Moment hierarchy for a compass-type model on a 4/9-depleted body-centred cubic lattice, K = (−0.5, −1)

Spins 1/2 with Pauli matrices σ = (X, Y, Z) sit on an infinite body-centred cubic lattice with 4/9 of its sites removed. Its 3D cell has five sites (A, B1 to B4), and B2(−1,0,0) is B2 shifted by (−1,0,0) cells. Each cell's twelve bonds form two symmetry classes:
class 1, K₁ = −0.5: x-bonds B1–B2, B1–B2(−1,0,0), B3–B4, B3–B4(−1,0,0) (making chains)
class 2, K₂ = −1: y-bonds A–B1, A–B2(−1,−1,0), A–B3, A–B4(0,0,−1); z-bonds A–B1(1,0,0), A–B2(0,−1,0), A–B3(−1,0,0), A–B4(−1,0,−1) (making one-dimensional strands)
H = Σ K σᵞᵢσᵞⱼ counts each bond once. Here γ is the bond's own axis. Bound the ground-state energy per site, e.

Bounds and proved ranges are rounded outwards (lower ends down, upper ends up), and a tiny safety margin can shift even round values. Gaps and percentages come from the printed numbers.

Let k₁, k₂ be the means of ⟨σᵞσᵞ⟩ over each class. Then e = −0.4 k₁ − 1.6 k₂. A symmetry that permutes the bonds' axes permutes X, Y and Z with them, by a rotation that includes time reversal if the permutation is odd. Squares give a first bound. Products are symmetrized, so that anticommuting strings cancel, and a string outside H is bounded by ±1.
Call B1 site 0 and B2, B2(−1,0,0), A, A(−1,0,0) sites 1 to 4, with T₁ = X₀X₁+X₀X₂ and T₂ = Y₀Y₃+Z₀Z₄. For V = −1.5 + 0.25 T₁ + T₂,
  0 ≤ V² = 2.25 − 0.75 T₁ − 3T₂ + 0.0625 T₁² + 0.5 T₁T₂ + T₂².
On average T₁ = 2k₁, T₂ = 2k₂, T₁² ≤ 4, T₁T₂ = 0 and T₂² = 2, so −1.5 k₁ − 6k₂ ≥ −4.5.
Multiplying by 4/15 gives e ≥ −1.2000.

Any state bounds e from above. These repeat a unit along the given cell vectors, perhaps with commuting or disjoint gates on top, so that interval arithmetic can evaluate them on the infinite lattice.
optimized unit | repeated by | e ≤
five unentangled spins | (1,0,0) (0,1,0) (0,0,1) | −0.8 + 10⁻⁶
five spins with 12 commuting gates exp(−iθSᶻSᶻ), one a bond, in local axes | (1,0,0) (0,1,0) (0,0,1) | −0.9230
one 15-site cluster | (2,1,0) (1,0,1) (1,−1,0) | −0.8999
one 15-site cluster joined by three 4-site and one 2-site gate | (3,0,0) (1,0,−1) (0,1,0) | −0.9174

The matrix ⟨P†Q⟩ over any list of operators is positive semidefinite in every state. A ground state averaged over symmetries keeps its energy, so entries can be equated under translations and 16 point operations, and many vanish or coincide by spin symmetries and time reversal. Optimizing over the remaining entries, or moments, is a semidefinite program, whose dual certificate is verified in interval arithmetic. Lists are centred on A and B1, with 1 included, and reach is the sum of an operator's sites' distances from the centre, in bonds. For example, with A, B1, B1(1,0,0), B3 as sites 0 to 3, the matrix's real part includes
P \ Q | X₀ | iY₀Z₂ | iZ₀Y₁ | iZ₀Y₃
X₀ | 1 | −k₂ | k₂ | k₂
iY₀Z₂ | −k₂ | 1 | 0 | 0
iZ₀Y₁ | k₂ | 0 | 1 | ⟨Y₁Y₃⟩
iZ₀Y₃ | k₂ | 0 | ⟨Y₁Y₃⟩ | 1

rung | operators added (how many at each centre) | moments | e ≥ | relative gap to −0.9230 | uncertified k₁, k₂ | seconds
1 | X, Y, Z to reach 1 (27+15); H's own bond strings to reach 1 (8+4) | 7 | −1.2001 | 30% | 0.33, 0.67 | <0.1
2 | X, Y, Z to reach 5 (615+525); H's own bond strings to reach 5 (72+72) | 298 | −1.2001 | 30% | 0.33, 0.67 | 0.3
3 | other Pauli strings on bonds to reach 3 (256+192) | 369 | −1.0741 | 16% | 0.41, 0.57 | 0.3
4 | products of spins two steps apart to reach 2 (378+180) | 809 | −1.0324 | 12% | 0.46, 0.53 | 0.9
5 | three-spin products to reach 3 (1404+702) | 1396 | −1.0096 | 9.4% | 0.40, 0.53 | 3
6 | other Pauli strings on bonds to reach 7 (1536+1152); products of spins two steps apart to reach 6 (2664+2475) | 4418 | −0.9974 | 8.1% | 0.39, 0.53 | 26
Three-spin products live on connected triples.

Starting from rung 5's −1.0096, each group of operators is either dropped or extended by one shell, and the extensions' gains were used to choose rung 6:
operators | e ≥ if dropped | next reach (how many) | moments | e ≥ if extended
X, Y, Z | −1.0125 | not run | – | –
H's own bond strings | −1.0113 | 7 (192+144) | 1978 | −1.0089
other Pauli strings on bonds | −1.0128 | 5 (576+576) | 1616 | −1.0089
products of spins two steps apart | −1.0151 | 4 (1098+981) | 2463 | −0.9993
three-spin products | −1.0324 | 4 (1836+864) | 2569 | −1.0082
Dropping three-spin products costs most, 0.0228 or 26% of that rung's gap. Of the extensions that were run, that of products of spins two steps apart gains most, 0.0103 or 12% of that rung's gap. Adding other Pauli strings on bonds gained 0.126 at first, but only 0.0032 of that is lost by dropping them now.

Rung 6 raises the −1.2000 worked out above to −0.9974, with a separate certificate that isn't printed. So −0.9974 ≤ e ≤ −0.9230, which is 0.1230 to 0.1974 below the unentangled state's −0.8. Diagonalizing 10 sites with periods (2,0,0) (1,0,−1) (0,1,0) gives an uncertified −0.9636. Minimizing and maximizing a mean under rung 5 and e ≤ −0.9230 bounds it too.
symmetry-averaged mean | rung 6, uncertified | best trial state | proved range
k₁ | 0.385 | 0.215 | −0.009 to 0.715
k₂ | 0.527 | 0.523 | 0.398 to 0.579

At other values of K₁, rung 5 and a state with commuting gates, its repeating unit and angles chosen afresh for each row, give these bounds, beside the rung's uncertified means:
K₁ | e ≥ | e ≤ | relative gap | k₁ | k₂
−1.1 | −1.2719 | −1.1661 | 9.1% | 0.65 | 0.44
−0.9 | −1.1723 | −1.0498 | 12% | 0.59 | 0.47
−0.7 | −1.0837 | −0.9631 | 13% | 0.51 | 0.50
−0.3 | −0.9573 | −0.8947 | 7.0% | 0.25 | 0.56
−0.1 | −0.9303 | −0.8827 | 5.4% | 0.09 | 0.58
0.3 | −0.9573 | −0.8947 | 7.0% | −0.25 | 0.56